Cutting planes from counting electrons and coupling spins: 7 electrons in 7 orbitals of the radical cation of ketene with its C1–C2 bond stretched to 3.35 Å

C₂H₂O⁺, the radical cation of ketene (SMILES C=C=O, with its heavy atoms numbered from the left), with its C1–C2 bond stretched from 1.34 to 3.35 Å. It lies in the yz plane. Bond lengths in Å: C2–O 1.12. We keep 7 electrons in 7 localized ROHF/def2-SVP orbitals of the doublet, and freeze the other 14. Filled in the mean field: 1 = πx(C2–O), 2 = πy(C2–O), 3 = sp(C2). Half filled: 4 = px(C1). Empty: 5 = pz(C1), 6 = πx*(C2–O), 7 = πy*(C2–O).

H = Σ h_pq E_pq + ½ Σ (pq|rs)(E_pq E_rs − δ_qr E_ps), where E_pq = a_p†a_q + b_p†b_q, and a and b annihilate up and down electrons. Our bounds are for this finite model, defined by these rounded integrals, with h_pq = h_qp, (pq|rs) = (qp|rs) = (rs|pq) and all others zero. All energies are in millihartree.
h11 = −3444, h22 = −3444, h33 = −2988, h44 = −1653, h55 = −1784, h66 = −2932, h77 = −2932, h14 = 5, h16 = 111, h27 = 111, h35 = −148, h46 = −9
(11|11) = 648, (11|22) = 593, (11|33) = 368, (11|44) = 125, (11|55) = 141, (11|66) = 533, (11|77) = 498, (22|22) = 648, (22|33) = 368, (22|44) = 125, (22|55) = 141, (22|66) = 498, (22|77) = 533, (33|33) = 619, (33|44) = 181, (33|55) = 215, (33|66) = 502, (33|77) = 502, (44|44) = 616, (44|55) = 553, (44|66) = 146, (44|77) = 145, (55|55) = 630, (55|66) = 168, (55|77) = 168, (66|66) = 574, (66|77) = 527, (77|77) = 574
(12|12) = 28, (13|13) = 16, (16|16) = 142, (17|17) = 14, (23|23) = 16, (26|26) = 14, (27|27) = 142, (35|35) = 14, (36|36) = 72, (37|37) = 72, (45|45) = 35, (56|56) = 2, (57|57) = 2, (67|67) = 24
(11|14) = −2, (11|16) = −112, (11|27) = −96, (11|35) = 33, (11|46) = 2, (22|14) = −2, (22|16) = −96, (22|27) = −112, (22|35) = 33, (22|46) = 2, (33|16) = 101, (33|27) = 101, (33|35) = 59, (33|46) = 2, (44|14) = 1, (44|16) = 15, (44|27) = 15, (44|35) = −39, (44|46) = −4, (55|14) = 1, (55|16) = 20, (55|27) = 20, (55|35) = −45, (55|46) = −3, (66|14) = −1, (66|16) = 20, (66|27) = 12, (66|35) = 49, (66|46) = 2, (77|14) = −1, (77|16) = 12, (77|27) = 20, (77|35) = 49, (77|46) = 2
(12|17) = −8, (12|26) = −8, (12|67) = 17, (13|15) = 2, (13|36) = 33, (13|45) = −1, (13|56) = 5, (14|16) = 1, (14|27) = 1, (15|36) = 4, (15|56) = 1, (16|27) = 115, (16|35) = 12, (17|26) = 14, (17|67) = 4, (23|25) = 2, (23|37) = 33, (23|57) = 5, (25|37) = 4, (25|57) = 1, (26|67) = 4, (27|35) = 12, (34|36) = 1, (34|45) = −4, (36|45) = −2, (36|56) = 10, (37|57) = 10

How far can a lower bound on the energy E of the lowest doublet be raised by linear inequalities that can be derived by hand, with no new matrix conditions? The variational 2-RDM (two-electron reduced density matrix) lower bound, or bootstrap, is a semidefinite program. Its unknowns are the one- and two-body moments (expectation values), and it minimizes ⟨H⟩ under conditions that the true state meets. The moments that it finds, the minimizer, need not be those of any state. They can be taken real, and averaged over spin rotations and the changes of orbitals' signs that leave H unchanged. For an open shell, averaging over rotations makes the program smaller but the bound weaker. We start with the sum rules ⟨N⟩ = 7, ⟨E_pq N⟩ = 7⟨E_pq⟩ and ⟨S²⟩ = ¾, and with ⟨O†O⟩ ≥ 0 for every O that removes two electrons (the P condition), adds two (Q) or moves one (G). At each step we try several further conditions, and keep the cheapest that gains at least half as much as the best.

For orbital 1, say, n1 = E11, m1 = 2 − n1, q1 = n1 − 1, S1 is its spin, and z1, s1 and d1 project on zero, single and double occupation. A configuration lists the number of electrons in each orbital. The upper bound comes from a trial state, here the lowest doublet eigenvector, at −13520.005. Its main configurations, with their weights rounded down, are 2220100 94.0%, 1120111 2.0%, 0220120 1.1%, 2020102 1.1%, 2200102 0.51%, 2200120 0.51%. Numbers are computed in floating point unless they are called proved. Proved bounds are rounded outwards. Unproved energies and gains can be off by 1 in their last digit, as we round them so that they add up. Working uses the printed numbers, an expectation value given without working uses the unrounded moments, and a 0 may be a small number rounded.

Step 1. P, Q and G give −13537.782, which leaves a gap of 17.777. We show a few of the moments, rounded, in units of 10⁻³. We mostly pick ones that differ a lot from the trial state's, or that a test below depends on.
moment | meaning | trial state | minimizer
d6 | πx*(C2–O) doubly occupied | 18 | 36
d7 | πy*(C2–O) doubly occupied | 18 | 36
n4 | electrons in px(C1) | 0 | 188
s5 | pz(C1) singly occupied | 999 | 883
n4q5 | electrons in px(C1) times excess electrons in pz(C1) | 0 | −136
S1·S6 | spin correlation of πx(C2–O) and πx*(C2–O) | −16 | −15
E61E72 | electrons from πx(C2–O) to πx*(C2–O) and from πy(C2–O) to πy*(C2–O) | −274 | −319
Against the trial state, the minimizer changes the terms of H that move no electrons by +23.99. Among the others, it saves most on moving two electrons from πx(C2–O) and πy(C2–O) to πx*(C2–O) and πy*(C2–O) (−10.57), then a pair from sp(C2) to πy*(C2–O) (−6.15), then a pair from sp(C2) to πx*(C2–O) (−5.97).

To find the numbered tests, we scan thousands of simple inequalities at the minimizer, and pick a few that it breaks, favouring short ones with a large estimated gain.

(1) The spin of πx(C2–O) can couple to πx*(C2–O) only while that holds one electron, and S1·S6 is −¾ in a singlet and ¼ in a triplet. So S1·S6 ≥ −¾ s6.
⟨¾ s6 + S1·S6⟩ = ¾(12) + (−15) = −6, which is impossible. The trial state gives 1.1. Mixing in 6/7.1 ≈ 85% of the trial state would repair it, so alone it can close at most that much of the gap.

(2) W = S2·S7 − S3·S7 vanishes unless πy*(C2–O) has an unpaired electron. If only orbital 2 has one too, W ≥ −¾, and if only 3 has, W ≥ −¼. If both have, W is 0 in the quartet and ±½√3 in the doublets. So, rounding down, W ≥ −⅞ s7.
⟨⅞ s7 + S2·S7 − S3·S7⟩ = ⅞(12) + (−15) − 9 = −13.5, which is impossible. The trial state gives 3.8. So alone it can close at most 13.5/17.3 ≈ 78% of the gap.

(3) X = n4 + q5, the electrons in px(C1) and pz(C1) less 1, takes integer values, so X² ≥ X.
⟨X⟩ = ⟨n4 + q5⟩ = 188 + (−86) = 102
⟨X²⟩ = ⟨1 + n4 + 2 d4 − s5 + 2 n4q5⟩ = 1000 + 188 + 2(1) − 883 + 2(−136) = 35
⟨½X(X − 1)⟩ = ½(35) − ½(102) = −33.5, which is impossible. The trial state gives 0.3.

A condition's cost is its number of Lagrange multipliers: one for an equation or inequality, and r(r + 1)/2 for each spin block with r rows, which makes 3724 for P, Q and G. Its gain is the rise in the bound when we add it and solve again.
condition | cost | gain
(1) alone | 1 | 0.533
(2) alone | 1 | 1.049
(3) alone | 1 | 4.666
(1), (2) and (3) | 3 | 4.987
(3) for every choice of orbitals | 21 | 4.666
(1) for every choice of orbitals | 42 | 0.945
(2) for every choice of orbitals | 210 | 2.257
We keep (3) alone, and the gap falls to 13.111.

Step 2.
moment | meaning | trial state | minimizer
n4 | electrons in px(C1) | 0 | 83
z3 | sp(C2) empty | 11 | 26
m1m3 | holes in πx(C2–O) times holes in sp(C2) | 1 | 74
S3·S5 | spin correlation of sp(C2) and pz(C1) | 0 | −44
E61E72 | electrons from πx(C2–O) to πx*(C2–O) and from πy(C2–O) to πy*(C2–O) | −274 | −315

(4) The spin of sp(C2) can't pair fully with πy(C2–O) and pz(C1) at once. They have spin j ≤ 1, and its product with a spin ½ is at least −(j + 1)/2. So S3·(S2 + S5) ≥ −s3.
⟨s3 + S2·S3 + S3·S5⟩ = 14 + (−4) + (−44) = −34, which is impossible. The trial state gives 0.8.

(5) An odd number of electrons in pz(C1) leaves a net spin. With Y = q5 and T = 2 S3 + S5, Y + 2Tz is odd, so its square is at least 1, and averaging over rotations gives 3Y² + 4T² ≥ 3.
⟨Y²⟩ = ⟨1 − s5⟩ = 1000 − 959 = 41
⟨T²⟩ = ⟨3 s3 + ¾ s5 + 4 S3·S5⟩ = 3(14) + ¾(959) + 4(−44) ≈ 585
⟨3Y² + 4T² − 3⟩ = 3(41) + 4(585) − 3000 = −537, which is impossible. The trial state gives 10.8.

(6) An orbital that is empty or doubly occupied acts as a spin ½ (Anderson's pseudospin), which adding a pair flips. W = ¼[(n1 − 1)(n3 − 1) + (E13² + E31²)] is a product of the pseudospins of πx(C2–O) and sp(C2). It is ¼ or −¾ if neither is singly occupied, and otherwise 0. So W ≤ ¼(1 − s1).
⟨¼(1 − s1) − W⟩ = ⟨¼ m3 + ½ z1 − ¼ m1m3 − ½ E31²⟩ = ¼(67) + ½(15) − ¼(74) − ½(25) = −6.75, which is impossible. The trial state gives 3.7. So alone it can close at most 6.75/10.45 ≈ 65% of the gap.

condition | cost | gain
(4) alone | 1 | 1.093
(5) alone | 1 | 1.127
(6) alone | 1 | 0.257
(2) alone | 1 | 0.237
(5) for every choice of orbitals | 42 | 1.184
(6) for every choice of orbitals | 42 | 0.564
(4) for every choice of orbitals | 105 | 1.202
(2) for every choice of orbitals | 210 | 1.785
We keep (5) alone, and the gap falls to 11.984.

Step 3. The unit is now 10⁻⁴.
moment | meaning | trial state | minimizer
d7 | πy*(C2–O) doubly occupied | 185 | 297
n4 | electrons in px(C1) | 3 | 673
m2m3 | holes in πy(C2–O) times holes in sp(C2) | 13 | 738
S3·S7 | spin correlation of sp(C2) and πy*(C2–O) | 0 | 61
E61E72 | electrons from πx(C2–O) to πx*(C2–O) and from πy(C2–O) to πy*(C2–O) | −2736 | −3143

(7) The spin of sp(C2) can couple to πy*(C2–O) only while that holds one electron. So S3·S7 ≤ ¼ s7.
⟨¼ s7 − S3·S7⟩ = ¼(144) − 61 = −25, which is impossible. The trial state gives 57. So alone it can close at most 25/82 ≈ 30% of the gap.

(8) W = S2·S7 − 2 S3·S7 vanishes unless πy*(C2–O) has an unpaired electron. If only orbital 2 has one too, W ≥ −¾, and if only 3 has, W ≥ −½. If both have, W is −¼ in the quartet and ¼ ± ½√7 in the doublets. So, rounding down, W ≥ −(9/8) s7.
⟨(9/8) s7 + S2·S7 − 2 S3·S7⟩ = (9/8)(144) + (−134) − 2(61) = −94, which is impossible. The trial state gives 95. So alone it can close at most 94/189 ≈ 50% of the gap.

(9) W = ¼[(n2 − 1)(n3 − 1) + (E23² + E32²)] is a product of the pseudospins of πy(C2–O) and sp(C2). It is ¼ or −¾ if neither is singly occupied, and otherwise 0. So W ≤ ¼(1 − s2).
⟨¼(1 − s2) − W⟩ = ⟨¼ m3 + ½ z2 − ¼ m2m3 − ½ E32²⟩ = ¼(669) + ½(150) − ¼(738) − ½(239) ≈ −62, which is impossible. The trial state gives 37. So alone it can close at most 62/99 ≈ 63% of the gap.

condition | cost | gain
(7) alone | 1 | 0.064
(8) alone | 1 | 0.149
(9) alone | 1 | 0.342
(7) for every choice of orbitals | 42 | 0.599
(9) for every choice of orbitals | 42 | 0.711
(4) for every choice of orbitals | 105 | 0.111
(8) for every choice of orbitals | 210 | 0.862
(2) for every choice of orbitals | 210 | 0.658
The last addition has cut the gain of (4) for every choice of orbitals from 1.202 to 0.111. We keep (9) for every choice of orbitals, and the gap falls to 11.273.

Step 4.
moment | meaning | trial state | minimizer
d6 | πx*(C2–O) doubly occupied | 185 | 281
n4 | electrons in px(C1) | 3 | 860
z3 | sp(C2) empty | 111 | 258
m3n7 | holes in sp(C2) times electrons in πy*(C2–O) | 239 | 965
E61E72 | electrons from πx(C2–O) to πx*(C2–O) and from πy(C2–O) to πy*(C2–O) | −2736 | −2983
Against the trial state, the minimizer changes the terms of H that move no electrons by +16.70. Among the others, it saves most on moving two electrons from πx(C2–O) and πy(C2–O) to πx*(C2–O) and πy*(C2–O) (−5.93), then an electron from sp(C2) to pz(C1) (−5.50), then a pair from πx(C2–O) to πx*(C2–O) (−5.09).

(10) An odd number of electrons in πy(C2–O), sp(C2) and πy*(C2–O) leaves a net spin. With Y = m2 + m3 − n7 − 1 and T = S2 + S3 + S7, Y + 2Tz is odd, so 3Y² + 4T² ≥ 3.
⟨Y²⟩ = ⟨1 − m2 − m3 + 3 n7 + 2 z2 + 2 z3 + 2 d7 + 2 m2m3 − 2 m2n7 − 2 m3n7⟩ = 10000 − 630 − 694 + 3(729) + 2(195) + 2(258) + 2(283) + 2(661) − 2(1084) − 2(965) = 9559
⟨T²⟩ = ⟨¾ s2 + ¾ s3 + ¾ s7 + 2 S2·S3 + 2 S2·S7 + 2 S3·S7⟩ = ¾(239) + ¾(179) + ¾(163) + 2(−75) + 2(−132) + 2(67) ≈ 156
⟨3Y² + 4T² − 3⟩ = 3(9559) + 4(156) − 30000 = −699, which is impossible. The trial state gives 124. So alone it can close at most 699/823 ≈ 85% of the gap.

(11) W = S3·S5 − S3·S7 vanishes unless sp(C2) has an unpaired electron. If only orbital 5 has one too, W ≥ −¾, and if only 7 has, W ≥ −¼. If both have, W is 0 in the quartet and ±½√3 in the doublets. So, rounding down, W ≥ −⅞ s3.
⟨⅞ s3 + S3·S5 − S3·S7⟩ = ⅞(179) + (−134) − 67 ≈ −44, which is impossible. The trial state gives 7.4. So alone it can close at most 44/51.4 ≈ 86% of the gap.

(12) The spin of πx*(C2–O) can't pair fully with πx(C2–O) and πy*(C2–O) at once. They have spin j ≤ 1. So S6·(S1 + S7) ≥ −s6.
⟨s6 + S1·S6 + S6·S7⟩ = 164 + (−136) + (−57) = −29, which is impossible. The trial state gives 26. So alone it can close at most 29/55 ≈ 53% of the gap.

A triangle inequality says that the probabilities of an occupation pattern on three spin orbitals and of its opposite have a nonnegative sum.
condition | cost | gain
(10) alone | 1 | 0.039
(11) alone | 1 | 0.146
(12) alone | 1 | 0.033
(10), (11) and (12) | 3 | 0.256
(10) for every choice of orbitals | 35 | 0.132
(12) for every choice of orbitals | 105 | 0.088
(11) for every choice of orbitals | 210 | 0.535
(8) for every choice of orbitals | 210 | 0.617
(2) for every choice of orbitals | 210 | 0.535
all triangle inequalities | 728 | 0.609
We keep (8) for every choice of orbitals, and the gap falls to 10.656.

Step 5.
moment | meaning | trial state | minimizer
n4 | electrons in px(C1) | 3 | 902
q5 | excess electrons in pz(C1) | 0 | −428
m2n7 | holes in πy(C2–O) times electrons in πy*(C2–O) | 735 | 1085
n6n7 | electrons in πx*(C2–O) times electrons in πy*(C2–O) | 270 | 686
E53 | an electron from sp(C2) to pz(C1) | 60 | −415

(13) An odd number of electrons in πy(C2–O), πx*(C2–O) and πy*(C2–O) leaves a net spin. With Y = m2 + n6 − n7 − 1 and T = S2 + S6 + S7, Y + 2Tz is odd, so 3Y² + 4T² ≥ 3.
⟨Y²⟩ = ⟨1 − m2 − n6 + 3 n7 + 2 z2 + 2 d6 + 2 d7 + 2 m2n6 − 2 m2n7 − 2 n6n7⟩ = 10000 − 621 − 756 + 3(756) + 2(178) + 2(278) + 2(280) + 2(407) − 2(1085) − 2(686) = 9635
⟨T²⟩ = ⟨¾ s2 + ¾ s6 + ¾ s7 + 2 S2·S6 + 2 S2·S7 + 2 S6·S7⟩ = ¾(265) + ¾(199) + ¾(197) + 2(52) + 2(−118) + 2(−102) ≈ 160
⟨3Y² + 4T² − 3⟩ = 3(9635) + 4(160) − 30000 = −455, which is impossible. The trial state gives 1370. So alone it can close at most 455/1825 ≈ 25% of the gap.

condition | cost | gain
(13) alone | 1 | 0.054
(13) for every choice of orbitals | 105 | 0.087
(11) for every choice of orbitals | 210 | 0.007
all triangle inequalities | 728 | 0.376
We keep all triangle inequalities, and the gap falls to 10.280.

Erdahl's T1 condition is ⟨O†O + OO†⟩ ≥ 0 for any sum O of products of three annihilators. The three-body terms cancel. T2 is like T1, but for products of a creator followed by two annihilators. T2′ extends T2 by letting each of its two squares add its own single annihilators, on any of the same orbitals, to O.
These five additions cost 982, and close 42% of the gap. Leaving out each addition in turn would lose 2.231, 0.000, 0.459, 0.384 and 0.376. So (5) could now be dropped. For comparison, P, Q and G would leave 5.400 with all of T1 at a cost of 6958, or 0.938 with all of T2′ at a cost of 74781. On top of all of T2′, our inequalities would still gain 0.400, so it doesn't imply them all.

For the member of the multiplet with Sz = S, which S₊ annihilates, instead of the average over rotations, P, Q and G alone would cost 10675 and leave an energy gap of 16.419.

For the conditions that we kept, the Lagrange multipliers write H as a constant plus terms with nonnegative expectation values (a sum-of-squares certificate, too long to print). Rounding them and the trial state, checking in exact arithmetic and rounding the result outwards proves −13530.286 ≤ E ≤ −13520.005.
Evaluating the certificate in the trial state shows where the remaining gap is, rounded so as to add up: 0.777 in P, 1.805 in Q, 6.120 in G, 0.096 in (3), 0.649 in (9) for every choice of orbitals, 0.194 in (8) for every choice of orbitals and 0.639 in all triangle inequalities. The other condition has under 0.001.